Flux 0 or π in the Hubbard model on the dimerized zigzag ladder

Spin-½ electrons move on an infinite one-dimensional lattice with sites A and B in each cell. Each cell's bonds, with the far end's cell offset in brackets, are of three types:
  α (strong): A–B, with t = 1
  β (weak): B–A(1), with t = 0.3
  γ (second neighbours): A–A(1), B–B(1), with t = 0.5
Each site has four bonds.

  H = −Σ_bonds t T_ij + Σ_sites U d_i,

with T_ij = Σ_σ (c†_iσ c_jσ + h.c.), n_i = n_i↑ + n_i↓ and d_i = n_i↑ n_i↓. Here U = 4. In a second model t has the opposite sign on A–B, in every cell. Which has the lower ground-state energy per site e, at n = 1/4, 1/2, 1, 5/4 and 3/2 electrons per site?

Bounds are rounded outwards (lower ones down, upper ones up), and a tiny safety margin can shift even round values. Gaps come from the printed numbers.

Only the product of signs around a ring matters. The mean diagonal element of the k-th power of the matrix −t_ij sums closed walks of k steps. For k = 2 to 5 it is 1.59, −0.9, 5.0131 and −5.52 in the first model, and 1.59, 0.9, 5.0131 and 5.52 in the second, so rings of three sites tell them apart.

Lower bounds come from Anderson's argument. In a symmetry-averaged state equivalent terms have equal means, so one cell of H − μ Σ n_i has the same mean as any cluster operator h with the same total coefficient for each type of term. That mean is at least the lowest level of h over all particle numbers. All sites are equivalent. In the second model the symmetries may change signs of c, so within a type a hopping on a reversed bond counts with a minus sign. The coefficients are optimized on the sites A0 B0 A1 B1, and then on A0 B0 A1 B1 A2 B2 A3 B3, there with T_ij and S_i·S_j allowed on further pairs (S_i the spin at i), in 8 s a point. Sites are named by position, so B1 is site B of cell 1. Upper bounds are from matrix-product states of bond dimension up to 56. The gap between the two is given relative to the energy that the upper bound gains over uncorrelated sites, filled at random so as to minimize just the on-site terms.

For the first model at n = 1, with sites numbered from 1 as listed, the coefficients on four sites, at μ = 1.44, round to
  h = −(T_12 + T_34)/2 − 0.3 T_23 − (T_13 + T_24)/2 + 3.85(d_1 + d_4)/2 + 4.15(d_2 + d_3)/2 − 1.67(n_1 + n_4)/2 − 1.21(n_2 + n_3)/2.
With 0, 1, 2, … electrons the lowest levels are about 0.00, −1.87, −3.42, −3.930, −3.931, −3.14, −1.80, 0.11, 2.24. The proved minimum gives e ≥ [−3.9314 + 1.44 × 2]/2 = −0.5257.

For the second, the coefficients on four sites, at μ = 0.93, round to
  h = (T_12 + T_34)/2 − 0.3 T_23 − (T_13 + T_24)/2 + 4.14(d_1 + d_4)/2 + 3.86(d_2 + d_3)/2 − 0.7(n_1 + n_4)/2 − 1.16(n_2 + n_3)/2.
The levels are about 0.00, −1.32, −2.39, −2.908, −2.911, −2.13, −0.78, 1.59, 4.28. The proved minimum gives e ≥ [−2.9114 + 0.93 × 2]/2 = −0.5257.

The table's other lower bounds, including all those on 8 sites, come from separate certificates that are not shown. Unless stated otherwise, what follows uses the better lower bound in each row.
n | model | lower bound, 4 sites | lower bound, 8 sites | upper bound | uncorrelated sites | gap
1/4 | first | −0.5751 | −0.5416 | −0.5112 | 0 | 5.9%
1/4 | second | −0.4251 | −0.4004 | −0.3858 | 0 | 3.8%
1/2 | first | −0.9912 | −0.8174 | −0.7742 | 0 | 5.6%
1/2 | second | −0.7252 | −0.6379 | −0.6154 | 0 | 3.7%
1 | first | −0.5257 | −0.4565 | −0.4529 | 0 | 0.79%
1 | second | −0.5257 | −0.4565 | −0.4529 | 0 | 0.79%
5/4 | first | 0.2894 | 0.3675 | 0.3900 | 1.0000 | 3.7%
5/4 | second | 0.1924 | 0.2495 | 0.2838 | 1.0000 | 4.8%
3/2 | first | 1.2748 | 1.3621 | 1.3846 | 2.0000 | 3.7%
3/2 | second | 1.0088 | 1.1826 | 1.2258 | 2.0000 | 5.6%

The second energy minus the first lies, at
  n = 1/4: between −0.4004 + 0.5112 = 0.1108 and −0.3858 + 0.5416 = 0.1558, so the first model is lower.
  n = 1/2: between −0.6379 + 0.7742 = 0.1363 and −0.6154 + 0.8174 = 0.202, so the first model is lower.
  n = 1: between −0.4565 + 0.4529 = −0.0036 and −0.4529 + 0.4565 = 0.0036, so these bounds do not decide. The energies are in fact equal: up to signs of c the second model reverses every t, and so does particle–hole conjugation.
  n = 5/4: between 0.2495 − 0.3900 = −0.1405 and 0.2838 − 0.3675 = −0.0837, so the second model is lower.
  n = 3/2: between 1.1826 − 1.3846 = −0.202 and 1.2258 − 1.3621 = −0.1363, so the second model is lower.
The 4-site bounds already decide n = 1/4, 1/2, 5/4 and 3/2. By continuity the two energies cross between n = 1/2 and 5/4.